The zero-point energy of springs on a graph of six sites and eight bonds

Each site has a position x and a momentum p = −i∂/∂x. Enclose the lowest eigenvalue E₀ of
  (a) 2H = Σ pᵢ² + x₁² + x₂² + x₃² + x₄² + x₅² + x₆² + 2(x₁ − x₂)² + 2(x₁ − x₃)² + 2(x₂ − x₄)² + 2(x₂ − x₅)² + 2(x₃ − x₄)² + 2(x₃ − x₅)² + 2(x₄ − x₆)² + 2(x₅ − x₆)²
  (b) 2H = Σ pᵢ² + 3x₁² + x₂² + x₃² + x₄² + x₅² + 3x₆² + (x₁ − x₂)² + (x₁ − x₃)² + (x₂ − x₄)² + (x₂ − x₅)² + (x₃ − x₄)² + (x₃ − x₅)² + (x₄ − x₆)² + (x₅ − x₆)²

Bounds are rounded outwards (lower ones down, upper ones up), and the rounded matrix W has its diagonal lowered where the proof needs it. Percentages come from the rounded numbers as printed.

(a) The potential is xᵀKx/2, with K = [[5, −2, −2, 0, 0, 0], [−2, 7, 0, −2, −2, 0], [−2, 0, 7, −2, −2, 0], [0, −2, −2, 7, 0, −2], [0, −2, −2, 0, 7, −2], [0, 0, 0, −2, −2, 5]]. Dropping the springs gives E₀ ≥ 3, and a product of Gaussians gives E₀ ≤ ½Σ√Kᵢᵢ = √5 + 2√7 ≤ 7.5276. The exact answer is ½ tr √K, so let W be a rounded, symmetric √K. With A = ∇ + Wx and R = K − W², 2H = A†·A + ΣWᵢᵢ + xᵀRx. If R is diagonally dominant then R ⪰ 0, and ½ tr W is a lower bound. The energy of the state exp(−xᵀWx/2) exceeds that by ¼ tr(RW⁻¹), which is at most (tr R)/(4w) if W ⪰ w > 0.

Keeping only the diagonal and the bonds, take W = [[1.8, −0.5, −0.5, 0, 0, 0], [−0.5, 2.2, 0, −0.4, −0.4, 0], [−0.5, 0, 2.2, −0.4, −0.4, 0], [0, −0.4, −0.4, 2.2, 0, −0.5], [0, −0.4, −0.4, 0, 2.2, −0.5], [0, 0, 0, −0.5, −0.5, 1.8]].
Then R = [[1.26, 0, 0, −0.4, −0.4, 0], [0, 1.59, −0.57, −0.24, −0.24, −0.4], [0, −0.57, 1.59, −0.24, −0.24, −0.4], [−0.4, −0.24, −0.24, 1.59, −0.57, 0], [−0.4, −0.24, −0.24, −0.57, 1.59, 0], [0, −0.4, −0.4, 0, 0, 1.26]], whose diagonal dominates by 0.46, 0.14, 0.14, 0.14, 0.14, 0.46. So E₀ ≥ 6.2. Gershgorin's discs give w = 0.8, and E₀ ≤ 6.2 + 8.88/(4·0.8) = 8.975, which does not improve on the earlier upper bound.

Take W = [[2.1, −0.46, −0.46, −0.1, −0.1, −0.04], [−0.46, 2.5, −0.12, −0.44, −0.44, −0.1], [−0.46, −0.12, 2.5, −0.44, −0.44, −0.1], [−0.1, −0.44, −0.44, 2.5, −0.12, −0.46], [−0.1, −0.44, −0.44, −0.12, 2.5, −0.46], [−0.04, −0.1, −0.1, −0.46, −0.46, 2.1]].
Then R = [[0.1452, −0.0312, −0.0312, 0.0248, 0.0248, −0.016], [−0.0312, 0.1268, −0.0088, 0.0024, 0.0024, 0.0248], [−0.0312, −0.0088, 0.1268, 0.0024, 0.0024, 0.0248], [0.0248, 0.0024, 0.0024, 0.1268, −0.0088, −0.0312], [0.0248, 0.0024, 0.0024, −0.0088, 0.1268, −0.0312], [−0.016, 0.0248, 0.0248, −0.0312, −0.0312, 0.1452]], whose diagonal dominates by 0.0172, 0.0572, 0.0572, 0.0572, 0.0572, 0.0172. So E₀ ≥ 7.1. Gershgorin's discs give w = 0.94, and E₀ ≤ 7.1 + 0.7976/(4·0.94) ≤ 7.3122.

Hence 7.1 ≤ E₀ ≤ 7.3122, a gap of 4.9% of the upper bound on what the springs add (7.3122 − 3 = 4.3122). Numerically (uncertified) E₀ ≈ 7.1940, so the upper bound has 56% of the slack.

(b) Now K = [[5, −1, −1, 0, 0, 0], [−1, 4, 0, −1, −1, 0], [−1, 0, 4, −1, −1, 0], [0, −1, −1, 4, 0, −1], [0, −1, −1, 0, 4, −1], [0, 0, 0, −1, −1, 5]]. Without springs, E₀ ≥ 2 + √3 ≥ 3.7320, and a product of Gaussians gives E₀ ≤ ½Σ√Kᵢᵢ = 4 + √5 ≤ 6.2361.

Keeping only the diagonal and the bonds, take W = [[2, −0.2, −0.2, 0, 0, 0], [−0.2, 1.7, 0, −0.3, −0.3, 0], [−0.2, 0, 1.7, −0.3, −0.3, 0], [0, −0.3, −0.3, 1.7, 0, −0.2], [0, −0.3, −0.3, 0, 1.7, −0.2], [0, 0, 0, −0.2, −0.2, 2]].
Then R = [[0.92, −0.26, −0.26, −0.12, −0.12, 0], [−0.26, 0.89, −0.22, 0.02, 0.02, −0.12], [−0.26, −0.22, 0.89, 0.02, 0.02, −0.12], [−0.12, 0.02, 0.02, 0.89, −0.22, −0.26], [−0.12, 0.02, 0.02, −0.22, 0.89, −0.26], [0, −0.12, −0.12, −0.26, −0.26, 0.92]], whose diagonal dominates by 0.16, 0.25, 0.25, 0.25, 0.25, 0.16. So E₀ ≥ 5.4. Gershgorin's discs give w = 0.9, and E₀ ≤ 5.4 + 5.4/(4·0.9) = 6.9, which does not improve on the earlier upper bound.

Take W = [[2.1, −0.25, −0.25, −0.05, −0.05, 0], [−0.25, 1.85, −0.05, −0.25, −0.25, −0.05], [−0.25, −0.05, 1.85, −0.25, −0.25, −0.05], [−0.05, −0.25, −0.25, 1.85, −0.05, −0.25], [−0.05, −0.25, −0.25, −0.05, 1.85, −0.25], [0, −0.05, −0.05, −0.25, −0.25, 2.1]].
Then R = [[0.46, −0.05, −0.05, 0.07, 0.07, −0.05], [−0.05, 0.385, −0.005, −0.125, −0.125, 0.07], [−0.05, −0.005, 0.385, −0.125, −0.125, 0.07], [0.07, −0.125, −0.125, 0.385, −0.005, −0.05], [0.07, −0.125, −0.125, −0.005, 0.385, −0.05], [−0.05, 0.07, 0.07, −0.05, −0.05, 0.46]], whose diagonal dominates by 0.17, 0.01, 0.01, 0.01, 0.01, 0.17. So E₀ ≥ 5.8. Gershgorin's discs give w = 1, and E₀ ≤ 5.8 + 2.46/(4·1) = 6.415, which does not improve on the earlier upper bound.

Hence 5.8 ≤ E₀ ≤ 6.2361, a gap of 17% of the upper bound on what the springs add (6.2361 − 3.732 = 2.5041). Numerically E₀ ≈ 6.1017, so the lower bound has 69% of the slack.